The transverse-field Ising model on a 10-site fragment of the face-centred cubic lattice, at Γ = 1

With Pauli matrices on 10 sites, H = C − Γ Σ Xᵢ and C = Σ J ZᵢZⱼ over 13 bonds:
J = 1 on 1–2, 2–3, 2–5, 3–5, 4–5, 4–6, 5–6, 5–7, 6–7, 6–8, 6–9, 8–9, 9–10
Bound the lowest energy E₀.

Bounds are rounded outwards (lower ones down, upper ones up), and the values g(b) are rounded down before they are summed. Errors come from the printed bounds.

C is least, −7, in 18 configurations, such as {2,4,7,9} down, which frustrates 3–5, 5–6, 6–8. So −7 − 10×1 = −17 ≤ E₀ ≤ −10, the energy with every X = 1. Give each site half of its bonds' energy, of size at most ½Σ|J|. Xᵢ anticommutes with that, so E₀ ≥ −2×√(1² + 0.5²) − 4×√(1² + 1²) − 2×√(1² + 1.5²) − 2×√(1² + 2.5²) ≥ −16.884. That ignores frustration. Sharing out only 0.4C, and bounding the rest by C's minimum, E₀ ≥ −0.6×7 − 2×√(1² + 0.2²) − 4×√(1² + 0.4²) − 2×√(1² + 0.6²) − 2×√(1² + 1²) ≥ −15.709.

No off-diagonal element is positive, so E₀ ≥ min Hψ/ψ over configurations, for any ψ > 0 (Barta). Take ψ = r^(C/2) with r = 0.717. If flipping site i raises C by 2bᵢ, then Hψ/ψ = Σ g(bᵢ) with g(b) = −b/2 − 0.717ᵇ, which is at least −2.69 at b = 5, −1.869 at 3, −1.515 at 2, −1.217 at 1, −1 at 0, −0.895 at −1, −0.946 at −2, −1.213 at −3, −2.778 at −5. The worst configuration at each value of C:
C | configurations | down spins of the worst | Hψ/ψ
−7 | 18 | {2,4,7,9} | 2g(3) + 2g(2) + 4g(1) + 2g(0) ≥ −13.636
−5 | 108 | {1,5,9} | g(5) + g(3) + 3g(1) + 4g(0) + g(−1) ≥ −13.105
−3 | 210 | {2,6} | g(5) + g(3) + g(1) + 4g(0) + 3g(−1) ≥ −12.461
−1 | 216 | {2,3,4,5,7,8,9} | g(5) + 3g(1) + 3g(0) + g(−1) + g(−2) + g(−3) ≥ −12.395
1 | 188 | {2,9} | 2g(3) + 2g(1) + 2g(0) + 2g(−2) + 2g(−3) ≥ −12.49
3 | 144 | {5} | g(5) + 3g(0) + 3g(−1) + g(−2) + 2g(−3) ≥ −11.747
5 | 76 | {1,9} | g(3) + 2g(1) + g(0) + g(−1) + 3g(−2) + g(−3) + g(−5) ≥ −13.027
7 | 40 | {2} | g(3) + g(1) + g(0) + g(−1) + 3g(−2) + 2g(−3) + g(−5) ≥ −13.023
9 | 18 | {2…9} | 2g(1) + 2g(−1) + 4g(−2) + 2g(−5) ≥ −13.564
11 | 4 | {1} | g(1) + 2g(−1) + 4g(−2) + g(−3) + 2g(−5) ≥ −13.56
13 | 2 | {} | 2g(−1) + 4g(−2) + 2g(−3) + 2g(−5) ≥ −13.556
So Barta's bound is E₀ ≥ −13.636.

The eigenvector certifies −12.33763 ≤ E₀ ≤ −12.33762. It has mean X ≈ 0.82, and weight ≈ 0.23 on the 18 minima of C. Optimized Barta and Rayleigh bounds, with sizes counted after symmetry, and errors from that upper end relative to the 2.33762 that it gains below −10:
  log ψ ∝ C (1 parameter): −13.628 (55%) and −12.250 (3.7%)
  a weight per bond (6 parameters): −13.030 (30%) and −12.285 (2.3%)
  + ZᵢZⱼ at distance 2 (13 parameters): −12.522 (7.9%) and −12.3339 (0.16%)
  + all ZᵢZⱼ (21 parameters): −12.476 (5.9%) and −12.3356 (0.086%)
  + any function of each bᵢ (25 parameters, 0.1 s): −12.411 (3.1%) and −12.33682 (0.034%)
Minimizing ⟨H⟩ subject only to ⟨O†O⟩ ≥ 0 needs no enumeration. It gives −12.615 (12%; 68 moments) with O spanned by 1 and single Paulis, −12.615 (12%; 128 moments) with bond ZZ too and −12.3407 (0.13%; 668 moments, 0.5 s) with all bond strings.

The two simple lower bounds at other fields, each retuned, with wC shared out among the sites and the rest bounded by C's minimum:
Γ | w | anticommutation ≥ | r | Barta ≥ | E₀ ≤
0.25 | 0.1 | −9.18 | 0.53 | −8.25 | −7.68
3 | 1 | −33.26 | 0.8644 | −31.74 | −30.94
10 | 1 | −101.07 | 0.953 | −100.60 | −100.31